Density-matrix conditions for a triakis tetrahedron in the attractive Hubbard model

The eight sites have one orbital each, and the 18 bonds are 1–2–3–4, 1–3, 1–4, 1–5, 1–6, 1–7, 2–4, 2–5, 2–6, 2–8, 3–5, 3–7, 3–8, 4–6, 4–7 and 4–8. The Hamiltonian is H = −t Σ hᵢⱼ + U Σ nᵢ↑nᵢ↓, where hᵢⱼ = Σσ (c†ᵢσ cⱼσ + h.c.) hops along a bond. Here t = 1 and U = −6, so energies are in units of t.

We bound E₀, the lowest energy of this finite lattice model with eight electrons and any spin, by minimizing ⟨H⟩ under conditions that every two-electron density matrix obeys. The dual solutions are verified in interval arithmetic.

Bounds are rounded outwards (lower ones down, upper ones up, after a tiny safety margin that can shift even round values). Gaps, gains and their percentages come from the printed numbers.

The one-electron levels are −4.854, −0.618 (three times), 1.618 (three times) and 1.854, so eight free electrons close a shell below a gap of 2.236. The best determinant found gives E₀ ≤ −28.995 and a Lanczos vector of spin 0 over 4900 determinants gives E₀ ≤ −29.969, a correlation energy of 0.974.

Averaged over spin rotations and the 24 permutations of the sites that preserve H, the one- and two-electron density matrices have 87 distinct entries, which fix ⟨H⟩ and are tied by ⟨Σnᵢ⟩ = 8 and ⟨c†c(Σnᵢ − 8)⟩ = 0. Condition D asks for ⟨A†A⟩ ≥ 0 for every combination A of products cc, which gives blocks of 36 singlet and 28 triplet pairs. Alone, it lets all 28 electron pairs take the ground state of two electrons with the one-body terms divided by 7. That energy is at least −6.0805 for a singlet and −0.7818 for a triplet, so E₀ ≥ 28×(−6.0805) = −170.2540. This puts 2.39 electrons in one orbital.

Q does the same for c†c†, and G for c†c less a constant, with 64 charge and 64 spin operators. T1 and T2 ask for ⟨A†A + AA†⟩ ≥ 0 with A made of ccc or of c†cc, in which three-electron terms cancel; T2 has 512 spin-½ and 224 spin-3/2 operators. Symmetry splits the blocks further.

conditions | largest block | seconds | E₀ ≥ | gap/correlation energy
DQ | 12 | 0.04 | −168.001 | 14172%
DG | 16 | 0.1 | −30.692 | 74%
DQG | 16 | 0.1 | −30.636 | 68%
DQG + T1 | 42 | 0.4 | −30.332 | 37%
DQG + T2 terms within a bond | 29 | 0.2 | −30.571 | 62%
DQG + T2 terms on any two sites | 44 | 0.3 | −30.326 | 37%
DQG + T1 + T2 | 128 | 3.5 | −30.072 | 11%

The optima found violate the missing conditions by these lowest eigenvalues, for A with a unit vector of coefficients over distinct products of spin orbitals.

optimum | Q (singlet, triplet) | G (charge, spin) | T1 (spin ½, 3/2) | T2 (spin ½, 3/2)
D | −1.1, −0.95 | −5.7, −7.2 | −1.8, −1.7 | −7.2, −7.2
DQ | imposed | ≈ 0, −3.0 | −0.50, −0.50 | −3.0, −3.0
DG | −0.044, −0.0027 | imposed | −0.084, −0.013 | −0.12, −0.076
DQG | imposed | imposed | −0.090, −0.0064 | −0.14, −0.098
DQG + T1 | imposed | imposed | imposed | −0.026, −0.017

A most violated T2 operator at the DQG optimum has 2%, 59% and 39% of its weight on one, two and three sites. Of the 0.564 that T1 and T2 gain together, T1 alone brings 54% and T2 within bonds 12%. Taking one block out of DQG lowers its unrounded bound by 137.364 for G's spin block, 0.056 for Q's singlets, 0.021 for D's singlets, 0.015 for G's charge block and 0.003 for D's triplets, and by under 0.001 for Q's triplets. Some of the uncertified optimal moments compare with the symmetry-averaged trial state's as follows.

moment | DQ | DQG | all five | trial state
⟨n₁⟩ | 1.000 | 0.566 | 0.507 | 0.466
⟨n₅⟩ | 1.000 | 1.434 | 1.493 | 1.534
⟨n₁↑n₁↓⟩ | 3.500 | 0.202 | 0.155 | 0.132
⟨n₅↑n₅↓⟩ | 3.500 | 0.644 | 0.672 | 0.692
⟨h₁₂⟩ | 0.000 | 0.428 | 0.460 | 0.464
⟨h₁₅⟩ | 0.000 | 0.648 | 0.622 | 0.618
⟨S₁·S₂⟩ | 0.000 | −0.011 | −0.018 | −0.019
⟨S₁·S₅⟩ | 0.000 | −0.026 | −0.028 | −0.029
natural occupation 3 | 1.000 | 1.795 | 1.785 | 1.812
natural occupation 4 | 1.000 | 1.795 | 1.785 | 1.812
natural occupation 5 | 1.000 | 0.238 | 0.312 | 0.303
natural occupation 6 | 1.000 | 0.175 | 0.142 | 0.116

As U varies, the first three rungs give these lower bounds.

U | best determinant | trial spin | E₀ ≤ | DQ | DG | DQG | last gap/correlation energy
−4 | −22.989 | 0 | −23.668 | −112.001 | −24.140 | −24.111 | 65%
1 | −11.339 | 0 | −11.435 | −11.736 | −11.487 | −11.484 | 51%
2 | −9.293 | 0 | −9.691 | −10.577 | −9.898 | −9.879 | 47%
4 | −5.751 | 0 | −6.889 | −9.017 | −7.604 | −7.536 | 57%
8 | −3.040 | 0 | −3.812 | −7.171 | −5.108 | −5.004 | 154%
16 | −1.513 | 0 | −1.992 | −5.244 | −3.049 | −2.966 | 203%